Bazley's bounds for two electrons on a 3-sphere

Two electrons on the surface of a 3-sphere in ℝ⁴ have H = −½(∇₁² + ∇₂²) + V, with V = 5/r along the chord r, for unit radius. For a radius of 5 bohr the energy is E/25 hartree. E is the lowest level of symmetry ³P°, whose states are functions of r times z₁ − z₂.

Bounds are rounded outwards (lower ones down, upper ones up). Gaps come from the printed numbers.

Write the state as f(r) times the free state with orbital momenta 0 and 1. On f, H = 3/2 + K + V, and means ⟨…⟩ have the weight r⁴(4 − r²)^(1/2) on [0, 2]. Here Krᵏ = ¼k(k + 6) rᵏ − k(k + 3) rᵏ⁻², so Kr² = −10 + 4r² and Kr⁴ = −28r² + 10r⁴. ⟨Krᵏ⟩ = 0 and ⟨r⟩ = μ = (512/105)/π ≈ 1.552140 give ⟨r⁻¹⟩ = (7/16)μ, ⟨r²⟩ = 5/2, ⟨r³⟩ = (8/3)μ, ⟨r⁴⟩ = 7, ⟨r⁵⟩ = (256/33)μ, ⟨r⁶⟩ = 21, ⟨r⁷⟩ = (10240/429)μ, ⟨r⁸⟩ = 66 and ⟨r⁹⟩ = (32768/429)μ.

K has eigenfunctions f₀ = 1, f₁ = 1 − (2/5)r² and f₂ = 1 − r² + (3/14)r⁴, at 0, 4 and 10, and ⟨f₁²⟩ = ⟨1 − (4/5)r² + (4/25)r⁴⟩ = 1 − 2 + 28/25 = 3/25 and ⟨f₂²⟩ = ⟨1 − 2r² + (10/7)r⁴ − (3/7)r⁶ + (9/196)r⁸⟩ = 1 − 5 + 10 − 9 + 297/98 = 3/98. If P projects on the first n, Schwarz's inequality gives Bazley's V ≥ P(PV⁻¹P)⁻¹P. K plus this smaller operator is an n × n matrix with all other levels untouched, so its levels are lower bounds. V⁻¹ = r/5 needs
⟨f₀|r|f₀⟩ = ⟨r⟩ = μ
⟨f₀|r|f₁⟩ = ⟨r − (2/5)r³⟩ = μ − (16/15)μ = −(1/15)μ
⟨f₁|r|f₁⟩ = ⟨r − (4/5)r³ + (4/25)r⁵⟩ = μ − (32/15)μ + (1024/825)μ = (89/825)μ
⟨f₀|r|f₂⟩ = ⟨r − r³ + (3/14)r⁵⟩ = μ − (8/3)μ + (128/77)μ = −(1/231)μ
⟨f₁|r|f₂⟩ = ⟨r − (7/5)r³ + (43/70)r⁵ − (3/35)r⁷⟩ = μ − (56/15)μ + (5504/1155)μ − (2048/1001)μ = −(19/1365)μ
⟨f₂|r|f₂⟩ = ⟨r − 2r³ + (10/7)r⁵ − (3/7)r⁷ + (9/196)r⁹⟩ = μ − (16/3)μ + (2560/231)μ − (10240/1001)μ + (24576/7007)μ = (557/21021)μ.
Normalized, V⁻¹ ≈ [[0.3104, −0.05974, −0.007681], [−0.05974, 0.2791, −0.07129], [−0.007681, −0.07129, 0.2687]], which is inverted before rounding.
n = 1 gives the level 5/(μ) ≈ 3.221 < 4, so E − 3/2 ≥ 3.221.
For n = 2, inverting and adding K gives [[3.360, 0.719], [0.719, 7.737]], with lowest eigenvalue 5.5485 − √(2.1885² + 0.719²) ≈ 3.245 < 10, so E − 3/2 ≥ 3.244.
For n = 3, inverting and adding K gives [[3.384, 0.804, 0.310], [0.804, 8.035, 1.093], [0.310, 1.093, 14.021]], with lowest eigenvalue 3.247 < 18, so E − 3/2 ≥ 3.247.

From above, ⟨1/r − (2/5)r⟩ = (7/16)μ − (2/5)μ = (3/80)μ and ⟨1/r − (4/5)r + (4/25)r³⟩ = (7/16)μ − (4/5)μ + (32/75)μ = (77/1200)μ give the Ritz matrix [[3.395, 0.840], [0.840, 8.150]], with lowest eigenvalue 5.7725 − √(2.3775² + 0.840²) ≈ 3.251. Here are the bounds on E − 3/2, with gaps relative to V's shift of this level, about 3.25.
n | lower | upper | gap
1 | 3.221 | 3.396 | 5.4%
2 | 3.2446 | 3.2513 | 0.21%
4 | 3.24796 | 3.24857 | 0.019%
8 | 3.248385 | 3.248435 | 0.0015%
16 | 3.2484251 | 3.2484287 | 0.00011%
32 | 3.24842816 | 3.24842840 | 7.4×10⁻⁶%
Even functions miss the cusp f′(0)/f(0) = 5/4. Inner projections and Rayleigh–Ritz on 4 powers of r, odd ones included (10 ms), give 3.248428380 ≤ E − 3/2 ≤ 3.248428391. Altogether 4.748428380 ≤ E ≤ 4.748428391.